Sharing the field among bonds: the XYZ model in a field on an infinite chain of corner-sharing squares

Each site has a spin ½ with Pauli matrices X, Y, Z, and a string is a product of these. H is the sum of h over all shifts of the site numbers by multiples of 3. Enclose the ground-state energy per cell, e₀, for
  (a) h = −18X₁X₂ − 8Y₁Y₂ − 9X₁X₃ − 4Y₁Y₃ − 9X₂X₄ − 4Y₂Y₄ − 8X₃X₄ − 3Y₃Y₄ + Z₃Z₄ − 30Z₁ − 18Z₂ − 12Z₃
  (b) h = 4X₁X₂ − Y₁Y₂ + 2Z₁Z₂ + 4X₁X₃ − Y₁Y₃ + 2Z₁Z₃ + 4X₂X₄ − Y₂Y₄ + 4X₃X₄ − Y₃Y₄ − 6Z₁ − 8Z₂ − 8Z₃
  (c) h = −2X₁X₂ − Y₁Y₂ + 2Z₁Z₂ − 2X₁X₃ − Y₁Y₃ + 2Z₁Z₃ − 2X₂X₄ + 2Z₂Z₄ − 2X₃X₄ + 2Z₃Z₄ − 8Z₁ − 8Z₂ − 8Z₃
  (d) h = −4X₁X₂ − Y₁Y₂ − 3X₁X₃ − 2Y₁Y₃ − Z₁Z₃ − 3X₂X₄ − Y₂Y₄ + 2Z₂Z₄ − 4X₃X₄ − Y₃Y₄ − Z₃Z₄ − 3Z₁ − 8Z₂ − Z₃

Bounds are rounded outwards (lower ones down, upper ones up). Percentages come from the rounded numbers as printed.

(a) Giving each term its own lowest eigenvalue, e₀ ≥ −124. On one bond, ZZ = q = ±1 is conserved, so YY = −qXX and the second Z is q times the first. That leaves two anticommuting strings, so xXX + yYY + zZZ with fields −b and −b′ has the lowest level qz − √((x − qy)² + (b + qb′)²), listed below for q = 1 and then −1. Each site's field may be divided among its bonds so as to raise the total. Split h, up to shifts, into the left sides of
  −18X₁X₂ − 8Y₁Y₂ − 12Z₁ − 12Z₂ ≥ min(−√(10² + 24²), −√(26² + 0²)) = −26
  −9X₁X₃ − 4Y₁Y₃ − 6Z₁ − 6Z₃ ≥ min(−√(5² + 12²), −√(13² + 0²)) = −13
  −9X₂X₄ − 4Y₂Y₄ − 6Z₂ − 6Z₄ ≥ −13
  −8X₃X₄ − 3Y₃Y₄ + Z₃Z₄ − 6Z₃ − 6Z₄ ≥ min(1 − √(5² + 12²), −1 − √(11² + 0²)) = −12
So e₀ ≥ −64.

Both values of q tie on every bond, as these fields are tuned to make a product state exact. With ⟨Z⟩ = 2/3 and ⟨X⟩ = √5/3 on every site, ⟨h⟩ = −44·(5/9) + 4/9 − 60·(2/3) = −64. The bounds meet, so e₀ = −64.

(b) Term by term, e₀ ≥ −46. Split h, up to shifts, into the left sides of
  4X₁X₂ − Y₁Y₂ + 2Z₁Z₂ − 2Z₁ − (7/2)Z₂ ≥ min(2 − √(5² + (11/2)²), −2 − √(3² + (3/2)²)) = 2 − √221/2
  4X₁X₃ − Y₁Y₃ + 2Z₁Z₃ − 2Z₁ − (7/2)Z₃ ≥ 2 − √221/2
  4X₂X₄ − Y₂Y₄ − (9/2)Z₂ − Z₄ ≥ min(−√(5² + (11/2)²), −√(3² + (7/2)²)) = −√221/2
  4X₃X₄ − Y₃Y₄ − (9/2)Z₃ − Z₄ ≥ −√221/2
So e₀ ≥ 4 − 2√221 ≥ −25.7322.

For an upper bound, take these blocks side by side (unnormalized, with Z = 1 on ↑), repeated every three sites:
  5|↑⟩ − 2|↓⟩ on site 2, with ⟨X₂⟩ = −20/29, ⟨Y₂⟩ = 0, ⟨Z₂⟩ = 21/29
  3|↑↑⟩ + 2|↑↓⟩ − |↓↑⟩ − |↓↓⟩ on sites 3 and 4, with ⟨X₃⟩ = ⟨X₃X₄⟩ = −2/3, ⟨Y₃⟩ = ⟨Y₄⟩ = 0, ⟨Z₃⟩ = 11/15, ⟨X₄⟩ = 14/15, ⟨Z₄⟩ = 1/3, ⟨Y₃Y₄⟩ = 2/15
A term's mean is the product of its parts' means in the blocks. This gives ⟨h⟩ = 4·(14/15)·(−20/29) + 2·(1/3)·(21/29) + 4·(14/15)·(−2/3) + 2·(1/3)·(11/15) + 4·(−20/29)·(14/15) + 4·(−2/3) − 2/15 − 6·(1/3) − 8·(21/29) − 8·(11/15) = −2012/87 ≤ −23.1264.

Hence −25.7322 ≤ e₀ ≤ −23.1264, a gap of 11% of the trial energy's depth below the spectrum's mean (at 0). A ring of 12 sites gives −23.394 (uncertified).

(c) Term by term, e₀ ≥ −42. Split h, up to shifts, into the left sides of
  −2X₁X₂ − Y₁Y₂ + 2Z₁Z₂ − 2Z₁ − (9/2)Z₂ ≥ min(2 − √(1² + (13/2)²), −2 − √(3² + (5/2)²)) = −2 − √61/2
  −2X₁X₃ − Y₁Y₃ + 2Z₁Z₃ − 2Z₁ − (9/2)Z₃ ≥ −2 − √61/2
  −2X₂X₄ + 2Z₂Z₄ − (7/2)Z₂ − 2Z₄ ≥ min(2 − √(2² + (11/2)²), −2 − √(2² + (3/2)²)) = −9/2
  −2X₃X₄ + 2Z₃Z₄ − (7/2)Z₃ − 2Z₄ ≥ −9/2
So e₀ ≥ −13 − √61 ≥ −20.8103.

For an upper bound, take the state, repeated every three sites:
  6|↑↑↑⟩ − 2|↑↑↓⟩ − 2|↑↓↑⟩ + |↑↓↓⟩ − 6|↓↑↑⟩ + |↓↑↓⟩ + |↓↓↑⟩ on sites 1, 2 and 3, with ⟨X₁⟩ = −80/83, ⟨Z₁⟩ = 7/83, ⟨X₂⟩ = ⟨X₃⟩ = −40/83, ⟨Z₂⟩ = ⟨Z₃⟩ = 71/83, ⟨X₁X₂⟩ = ⟨X₁X₃⟩ = 38/83, ⟨Y₁Y₂⟩ = ⟨Y₁Y₃⟩ = 14/83, ⟨Z₁Z₂⟩ = ⟨Z₁Z₃⟩ = −1/83
This gives ⟨h⟩ = −2·(38/83) − 14/83 + 2·(−1/83) − 2·(38/83) − 14/83 + 2·(−1/83) − 2·(−40/83)·(−80/83) + 2·(71/83)·(7/83) − 2·(−40/83)·(−80/83) + 2·(71/83)·(7/83) − 8·(7/83) − 8·(71/83) − 8·(71/83) ≤ −18.1477.

Hence −20.8103 ≤ e₀ ≤ −18.1477, a gap of 15% of the trial energy's depth below the spectrum's mean (at 0). A ring of 12 sites gives −18.399.

(d) Term by term, e₀ ≥ −35. Split h, up to shifts, into the left sides of
  −4X₁X₂ − Y₁Y₂ − Z₁ − 3Z₂ ≥ min(−√(3² + 4²), −√(5² + 2²)) = −√29
  −3X₁X₃ − 2Y₁Y₃ − Z₁Z₃ + (1/2)Z₁ − (1/2)Z₃ ≥ min(−1 − √(1² + 0²), 1 − √(5² + 1²)) = 1 − √26
  −3X₂X₄ − Y₂Y₄ + 2Z₂Z₄ − 5Z₂ − 3Z₄ ≥ min(2 − √(2² + 8²), −2 − √(4² + 2²)) = −2 − 2√5
  −4X₃X₄ − Y₃Y₄ − Z₃Z₄ − (1/2)Z₃ + (1/2)Z₄ ≥ min(−1 − √(3² + 0²), 1 − √(5² + 1²)) = 1 − √26
So e₀ ≥ −2√5 − 2√26 − √29 ≥ −20.0554.

For an upper bound, take these blocks side by side, repeated every three sites:
  7|↑↑⟩ + 6|↑↓⟩ + 3|↓↑⟩ + 2|↓↓⟩ on sites 2 and 4, with ⟨X₂⟩ = 33/49, ⟨Y₂⟩ = ⟨Y₄⟩ = 0, ⟨Z₂⟩ = 36/49, ⟨X₄⟩ = 48/49, ⟨Z₄⟩ = 9/49, ⟨X₂X₄⟩ = 32/49, ⟨Y₂Y₄⟩ = ⟨Z₂Z₄⟩ = 4/49
  5|↑⟩ + 4|↓⟩ on site 3, with ⟨X₃⟩ = 40/41, ⟨Y₃⟩ = 0, ⟨Z₃⟩ = 9/41
This gives ⟨h⟩ = −4·(48/49)·(33/49) − 3·(48/49)·(40/41) − (9/49)·(9/41) − 3·(32/49) − 4/49 + 2·(4/49) − 4·(40/41)·(48/49) − (9/41)·(9/49) − 3·(9/49) − 8·(36/49) − 9/41 ≤ −17.9350.

Hence −20.0554 ≤ e₀ ≤ −17.9350, a gap of 12% of the trial energy's depth below the spectrum's mean (at 0). A ring of 12 sites gives −18.012.